Is there a bond in the 1sσ state of an electron and the charges 2/3 and 1/3?

An electron in ℝ³ has H = −½Δ − 2/(3r_A) − 1/(3r_B) in atomic units, with A and B fixed R apart. In ξ = (r_A+r_B)/R and η = (r_B−r_A)/R, the level that becomes 1s in the united atom, 1sσ, has axial angular momentum m = 0, no node in ξ and no node in η. With its energy E(R), does W = E + 2/(9R) have a well, or dip under its limit at infinite R?

Bounds are rounded outwards (lower ones down, upper ones up), with the well's depth and R²E rounded down, distances after "good to" up, and chords' coefficients to the nearest. The percentage comes from the printed numbers.

At large R, 1sσ becomes A's n = 1 parabolic state with n₁ = 0, n₂ = 0, at −2/9. There W ≈ −2/9 − 1/(9R) (uncertified), which attracts at long range through the charges 1/3 and −1/3 of the fragments.

With E = −2p²/R², 2r_Ar_B(H−E) is the sum of X = −∂(ξ²−1)∂ + p²(ξ²−1) − Rξ on ξ > 1 and Y = −∂(1−η²)∂ + p²(1−η²) − (1/3)Rη on |η| < 1. X's lowest eigenvalue α and Y's lowest β grow with p and cancel at the level, so 1sσ lies above a trial energy exactly when α + β > 0 there. On Laguerre and Legendre series, X and Y are diagonal plus a sum of squares. Dropping the squares beyond a cut gives exact floors under α and β, and zeroing the coefficients beyond it gives ceilings.
An uncertified scan of the curve suggests three distances, and their energies the trial value W = −0.2675, where p² = (1/9)R + 0.13375R²:
R = 1.5, p² ≈ 0.46760: α ≥ −0.24 and β ≥ 0.26, so α + β ≥ 0.02.
R = 2, p² ≈ 0.75722: α ≤ −0.413 and β ≤ 0.412, so α + β ≤ −0.001.
R = 2.5, p² ≈ 1.1137: α ≥ −0.580 and β ≥ 0.583, so α + β ≥ 0.003.
So W is under −0.2675 at 2 but above it at 1.5 and 2.5, and has a minimum between. Shorter cuts at N Laguerre and L Legendre terms show how many that takes:
N | L | W(1.5) ≥ | W(2) ≤ | W(2.5) ≥ | well? | time
2 | 2 | −0.37167 | −0.26505 | −0.45416 | undecided | 9 ms
2 | 4 | −0.25928 | −0.26784 | −0.26738 | yes | 10 ms
3 | 6 | −0.25915 | −0.26787 | −0.26696 | yes | 9 ms

Closer triples narrow it. W(2.1) is at least 0.00027 under W(2) and 8.2×10⁻⁶ under W(2.2). W(2.14) is at least 8.1×10⁻⁶ under W(2.12) and 2.0×10⁻⁶ under W(2.16). W(2.146) is at least 4.0×10⁻⁸ under W(2.144) and 6.0×10⁻⁸ under W(2.148). So a minimum lies within 0.002 of 2.146, where W ≤ −0.26818.

Here are more enclosures along 1sσ. The kinetic energy T, and W's slope, which the virial theorem gives as −(W+T)/R from unrounded values, are uncertified.
R | E | W + 2/9 | T | slope
1.3 | [−0.4202, −0.4201] | [−0.0271, −0.0269] | 0.334 | −0.065
1.7 | [−0.3954, −0.3953] | [−0.0425, −0.0423] | 0.297 | −0.019
2.1 | [−0.3740, −0.3739] | [−0.0460, −0.0458] | 0.271 | −0.001
2.7 | [−0.3479, −0.3478] | [−0.0434, −0.0432] | 0.244 | 0.0078
3.4 | [−0.3247, −0.3246] | [−0.0372, −0.0370] | 0.228 | 0.0093
5.4 | [−0.2860, −0.2859] | [−0.0227, −0.0225] | 0.218 | 0.0050
8 | [−0.2643, −0.2642] | [−0.0143, −0.0142] | 0.221 | 0.0020

To cover the gaps between these points, note that the product RE falls as R grows, with slope −T. So a floor under E at R keeps W ≥ −0.31 inwards as far as (RE + 2/9)/(−0.31):
E(8) ≥ −0.265 gives RW ≥ −2.12 + 2/9, good to 6.2.
E(6.2) ≥ −0.278 gives RW ≥ −1.7236 + 2/9, good to 4.9.
E(4.9) ≥ −0.293 gives RW ≥ −1.4357 + 2/9, good to 3.92.
E(3.92) ≥ −0.312 gives RW ≥ −1.22304 + 2/9, good to 3.23.
E(3.23) ≥ −0.33 gives RW ≥ −1.0659 + 2/9, good to 2.73.
E(2.73) ≥ −0.347 gives RW ≥ −0.94731 + 2/9, good to 2.34.
E(2.34) ≥ −0.363 gives RW ≥ −0.84942 + 2/9, good to 2.03.
E(2.03) ≥ −0.378 gives RW ≥ −0.76734 + 2/9, good to 1.76.
E(1.76) ≥ −0.392 gives RW ≥ −0.68992 + 2/9, good to 1.51.
E(1.51) ≥ −0.407 gives RW ≥ −0.61457 + 2/9, good to 1.27.
E(1.27) ≥ −0.423 gives RW ≥ −0.53721 + 2/9, good to 1.02.
E(1.02) ≥ −0.44 gives RW ≥ −0.4488 + 2/9, good to 0.74.
E(0.74) ≥ −0.461 gives RW ≥ −0.34114 + 2/9, good to 0.39.
E(0.39) ≥ −0.485 gives RW ≥ −0.18915 + 2/9, good to 0.
That is 14 steps. W ≥ −0.275 takes 41 steps (0.4 s). W ≥ −0.2695 takes 99 steps (0.8 s).

As the lowest level of its symmetry, 1sσ also has a concave R²E, since in lengths scaled by R it is the minimum of expectation values that are linear in R. So its chords are floors. W ≥ −0.275 takes 9 chords, among them (coefficients rounded)
1 to 1.5: R²E from −0.441 to −0.917, so W ≥ 0.511/R² − 0.729778/R ≥ −0.2606
1.5 to 2: R²E from −0.917 to −1.516, so W ≥ 0.88/R² − 0.975778/R ≥ −0.2705
2 to 2.5: R²E from −1.516 to −2.224, so W ≥ 1.316/R² − 1.19378/R ≥ −0.2708
2.5 to 3: R²E from −2.224 to −3.034, so W ≥ 1.826/R² − 1.39778/R ≥ −0.2675
3 to 4: R²E from −3.034 to −4.96, so W ≥ 2.744/R² − 1.70378/R ≥ −0.2645
The closer floor −0.2683 takes 15 chords.

So the least W for R ≤ 8 is in [−0.2683, −0.26818], a gap of 0.26% of the depth 0.0459 that comes next. 1sσ is bound by at least 0.0459 hartree (1.2 eV) against −2/9. Multiplying both charges by t, at R/t, multiplies E by t² and the repulsion by t³, so it stays bound for t < 1 + 0.0459×2.146/(2/9), which is at least 1.44.